A band-filling lower bound for the attractive Hubbard model on the simple hexagonal lattice at n = 8/5

Spin-½ electrons move on an infinite three-dimensional lattice. The bond vectors, in the lattice basis, are of two types:
  α: (1,0,0), (0,1,0), (1,1,0)
  β (between layers): (0,0,1)
Each site has eight bonds.

  H = −Σ_bonds t T_ij + Σ_sites U d_i,

with T_ij = Σ_σ (c†_iσ c_jσ + h.c.), n_i = n_i↑ + n_i↓ and d_i = n_i↑ n_i↓. Here t = 1 and U = −2. There are n = 8/5 electrons per site, and e is the ground-state energy per site. How well does Pauli's principle for the Hubbard operators bound e?

Bounds are rounded outwards (lower ones down, upper ones up). Gaps and percentages come from the printed numbers.

All sites are equivalent, so a ground state averaged over lattice symmetries and spin rotations has ⟨n_iσ⟩ = 4/5. Split c_σ into ξ_σ = c_σ(1 − n_−σ) and η_σ = c_σ n_−σ. Their mean anticommutators are 1/5 and 4/5, with no cross term. On a site Σ_σ η†η = 2d and ξ†η = 0, so for any μ and λ, H − μN is a quadratic form in (ξ, η). Each level ε of the hopping matrix gives it the block [[ε − μ, ε − λ], [ε − λ, ε − μ − 1]]. Since 0 ≤ A†A ≤ {A, A†} for any sum A of these operators, the matching block of occupations lies between 0 and diag(1/5, 4/5). Its least energy f is the sum of the negative eigenvalues of that diagonal matrix times the form's block. They solve E² − τE + D = 0, with τ the product's trace and D its determinant. With both spins,
  e ≥ 1.6μ + 2 avg f(ε),
where avg is the mean over the levels.

The band is ε = −2 cos k₁ − 2 cos k₂ − 2 cos k₃ − 2 cos(k₁ + k₂). Let w sum the products of t over the walks of j steps from the origin to each site. By j:
    1: 1 on (−1,−1,0), (−1,0,0), (0,−1,0), (0,0,−1), (0,0,1), (0,1,0), (1,0,0), (1,1,0). Σw² = 8.
    2: 8 on (0,0,0); 2 on 24 sites; 1 on 8 sites. Σw² = 168.
    3: 21 on 8 sites; 12 on (0,0,0); 6 on 36 sites; 3 on 36 sites; 1 on 8 sites. Σw² = 5300.
    4: 168 on (0,0,0); 84 on 6 sites; 72 on 18 sites; 48 on (0,0,−1), (0,0,1); 46 on 6 sites; 40 on (0,0,−2), (0,0,2); 24 on 24 sites; 16 on 12 sites; 12 on 54 sites; 6 on 18 sites; 4 on 36 sites; 1 on 8 sites. Σw² = 210280.
    5: 670 on 6 sites; 640 on (0,0,−1), (0,0,1); 600 on (0,0,0); 360 on 12 sites; 340 on 6 sites; 320 on 6 sites; 300 on 12 sites; 200 on 12 sites; 180 on 12 sites; 170 on 12 sites; 120 on (0,0,−2), (0,0,2); 95 on 6 sites; 80 on 24 sites; 65 on (0,0,−3), (0,0,3); 60 on 36 sites; 40 on 6 sites; 35 on 12 sites; 30 on 36 sites; 20 on 54 sites; 10 on 36 sites; 5 on 36 sites; 1 on 8 sites. Σw² = 9488808.
The moment M_j = avg ε^j is (−1)^j w at the start, and M_2j = Σw². These and longer walks give M_1 = 0, M_2 = 8, M_3 = −12, M_4 = 168, M_5 = −600, M_6 = 5300, M_7 = −27720 and M_8 = 210280.

A site's |t| add up to 8, so x = ε/8 lies in [−1, 1], and any polynomial p(x) ≤ f there gives a bound. It suffices that p ≤ 0, p ≤ τ and p² − τp + D ≥ 0, which exact root isolation confirms. The mean of x^j is M_j/8^j, shown rounded where it is long.
  μ = 1.4, λ = 1.8: τ = ε − 2.2, D = −0.032ε + 0.0192, p = −4.497x² + 6.422x − 2.339, and 2.24 + 2(−2.339 − 4.497 × 0.125) gives e ≥ −3.5623.
  μ = 1.9, λ = 2.3: τ = ε − 2.7, D = −0.032ε + 0.0352, p = −4.954x⁴ − 5.877x³ − 1.541x² + 8.12x − 2.703, and 3.04 + 2(−2.703 − 1.541 × 0.125 − 5.877 × (−3/128) − 4.954 × 21/512) gives e ≥ −2.8822.
  μ = 2.2, λ = 2.6: τ = ε − 3, D = −0.032ε + 0.0448, p = −4.538x⁶ − 10.356x⁵ − 7.94x⁴ − 2.06x³ + 0.067x² + 8.058x − 3.004, and 3.52 + 2(−3.004 + 0.067 × 0.125 − 2.06 × (−3/128) − 7.94 × 21/512 − 10.356 × (−0.018311) − 4.538 × 0.020218) gives e ≥ −2.8303.
For the last, with each entry rounded from its exact value:
ε | τ | D | roots | f | p
−8 | −11.000 | 0.301 | −10.973, −0.027 | −11.000 | −11.057
−6 | −9.000 | 0.237 | −8.974, −0.026 | −9.000 | −9.003
−4 | −7.000 | 0.173 | −6.975, −0.025 | −7.000 | −7.002
−2 | −5.000 | 0.109 | −4.978, −0.022 | −5.000 | −5.004
0 | −3.000 | 0.045 | −2.985, −0.015 | −3.000 | −3.004
2 | −1.000 | −0.019 | −1.019, 0.019 | −1.019 | −1.060
4 | 1.000 | −0.083 | −0.077, 1.077 | −0.077 | −0.107
6 | 3.000 | −0.147 | −0.048, 3.048 | −0.048 | −3.569
8 | 5.000 | −0.211 | −0.042, 5.042 | −0.042 | −19.773

Upper bounds come from trial states. Uncorrelated sites, filled at random so as to minimize just the on-site terms, have energy −1.6. A BCS state (on-site pair amplitudes up to 0.05) gives e ≤ −2.7020. Separate rods holding 5/8 of the bonds, in matrix-product states of bond dimension 50, give e ≤ −2.4050. A gap is the distance from a lower bound to −2.7020, relative to the energy −1.6 + 2.7020 = 1.1020 gained over the uncorrelated sites.

Higher degrees use longer walks:
highest degree allowed | μ | λ | lower bound | gap | seconds
2 | 1.4 | 1.8 | −3.5623 | 78% | 0.2
4 | 1.9 | 2.3 | −2.8822 | 16% | 0.1
6 | 2.2 | 2.6 | −2.8303 | 12% | 0.1
8 | 2.11 | 2.54 | −2.8148 | 10% | 0.1
12 | 1.92 | 2.33 | −2.7850 | 7.5% | 0.3
16 | 1.88 | 2.33 | −2.7718 | 6.3% | 1
24 | 1.86 | 2.3 | −2.7631 | 5.5% | 0.9

Bounding the two parts of H separately gives −1.4394 for the free band (at degree 24) and −1.6 for the on-site term, or −3.0394 together, a gap of 31%. The table's last row closes 82% of that. With λ = μ, so that no multiple of ξ†η = 0 is added to H − μ Σ c†c, degree 24 gives −2.8284 in place of −2.7631.

Anderson's bound instead spreads one cell of H − μN over equivalent terms of an operator h on the sites 001 010 011 021 111 121, numbered from 1, and takes its lowest level over all particle numbers. Sites are named by position, so 100 is the site at (1,0,0). The best weights, at μ = 3.36, round to
  h = −0.6(T_13 + T_34)/2 − 0.54(T_15 + T_46)/2 − 1.44(T_35 + T_36)/2 − 0.42 T_56 − T_23 + 0.02(d_1 + d_4)/2 − 0.35 d_2 − 1.11 d_3 − 0.56(d_5 + d_6)/2 − 0.5(n_1 + n_4)/2 − 0.68 n_2 − 1.21 n_3 − 0.97(n_5 + n_6)/2.
With 0, 1, 2, … electrons the lowest levels are about 0.00, −2.54, −5.51, −6.39, −7.38, −7.86, −8.36, −8.54, −8.722, −8.702, −8.722, −8.703, −8.720. The proved minimum gives e ≥ −8.7225 + 3.36 × 1.6 = −3.3465. A separate certificate, not shown, has less rounded coefficients, and its own minimum over all particle numbers gives −3.3461.
Below, U varies, and new upper bounds are from mean-field states.
U | separate parts | degree 24 | cluster | upper bound
−0.5 | −1.8394 | −1.7646 | −2.3342 | −1.7418
−1 | −2.2394 | −2.0904 | −2.6698 | −2.0618
−2 | −3.0394 | −2.7631 | −3.3461 | −2.7020
−4 | −4.6394 | −4.1642 | −4.7189 | −4.0201
−8 | −7.8394 | −7.1017 | −7.5488 | −6.9089
The cluster never beats the degree-24 bound here.

Result: −2.7631 ≤ e ≤ −2.7020, a gap of 5.5%. The lower bound comes from band filling at degree 24, by a separate certificate that is not shown.